Two bosons in a quartic double well, in one dimension

Two bosons (ħ = m = 1) move in the continuum on the whole line, in the potential v(x) = 0.05x⁴ − 0.3x² + 0.1x. They have the Rydberg-dressed repulsion w(r) = 2/[1 + r⁶]. E is the lowest level, and E′ the second level.

Bounds, including those on v and orbital energies, are rounded outwards (lower ones down, upper ones up). Gaps come from the printed numbers.

Cutting the line at ±5 with Neumann conditions can only lower E, and v ≥ 23.250 outside. With one or two particles out there, their repulsion dropped and the rest bounded as below, the energy is at least −0.153 + 23.250 = 23.097 or 2 × 23.250 = 46.500. So a lower bound for |x| < 5 holds on the whole line, up to 23.097.

Inside the cuts, orbitals 1 to 4 have energies of at least −0.153, 0.197, 0.843, 1.606. Dropping w gives E ≥ −2 × 0.153 = −0.306.

A preliminary trial state gives E ≤ 0.1. Bazley's inequality w ≥ P[P(w + c)⁻¹P]⁻¹P − c holds for any projection P and shift c > 0. If P keeps the orbital products with energy under the cutoff 0.1 + c, all others stay at or above 0.1, and a finite matrix gives the bound. For the orbitals (1,1) alone, ⟨w⟩ ≈ 1.058 would become 1/0.7710 − 0.7 ≈ 0.597 at c = 0.7. The cutoff 0.8 keeps (1,1), (1,2), (1,3) and (2,2), where 1/(w + 0.7) ≈ [[0.771, −0.208, 0.088, −0.203], [−0.208, 0.912, −0.233, 0.199], [0.088, −0.233, 0.822, −0.157], [−0.203, 0.199, −0.157, 0.865]]. From unrounded entries and orbital energies, H becomes [[0.437, 0.262, −0.027, 0.274], [0.262, 0.615, 0.298, −0.177], [−0.027, 0.298, 1.327, 0.167], [0.274, −0.177, 0.167, 0.986]], which gives 0.076. The best trial state's main configurations in the first eight orbitals have these uncertified weights.
orbitals | energy | in that matrix's lowest state | in the best trial state
(1,1) | −2 × 0.153 = −0.306 | 0.4998 | 0.4427
(1,2) | −0.153 + 0.197 = 0.044 | 0.3293 | 0.3449
(2,2) | 2 × 0.197 = 0.394 | 0.1307 | 0.1492
(1,3) | −0.153 + 0.843 = 0.690 | 0.0402 | 0.0537
(3,3) | 2 × 0.843 = 1.686 | left out | 0.0038
(2,3) | 0.197 + 0.843 = 1.040 | left out | 0.0033
(2,4) | 0.197 + 1.606 = 1.803 | left out | 0.0012
all others | – | under 0.0005 | 0.0012

Rayleigh–Ritz with walls at ±5 gives upper bounds, and gaps are relative to w's effect, 0.401.
c | cutoff | Neumann states | lower | upper | gap | time
0.7 | 0.8 | 4 | 0.076 | 0.113 | 9.2% | 90 ms
3 | 3.1 | 11 | 0.0942 | 0.0968 | 0.65% | 90 ms
7 | 7.1 | 31 | 0.09509 | 0.09584 | 0.19% | 0.11 s
15 | 15.1 | 76 | 0.09539 | 0.09556 | 0.042% | 0.12 s
30 | 30.1 | 191 | 0.0954309 | 0.0954392 | 0.0021% | 0.18 s
So 0.0954309 ≤ E ≤ 0.0954392. The trial state has ⟨w⟩ ≈ 0.105 and largest natural occupations 1.414, 0.568, 0.018, under 0.001.

The same method encloses the other states.
state | bound without w (inside the cuts) | main orbitals and weight | lower | upper | minus E
second level | 0.044 | (1,2), 36% | 0.758454 | 0.758477 | [0.6630148, 0.6630461]
third level | 0.394 | (2,2), 52% | 1.094075 | 1.094097 | [0.9986358, 0.9986661]

Other repulsions give:
w | E | E′ − E
0.2/[1 + r⁶] | [−0.20853, −0.20852] | [0.33375, 0.33378]
0.5/[1 + r⁶] | [−0.09725, −0.09723] | [0.34372, 0.34376]
1/[1 + r⁶] | [0.00909, 0.00911] | [0.44363, 0.44367]
3/[1 + r⁶] | [0.13434, 0.13436] | [0.77265, 0.77271]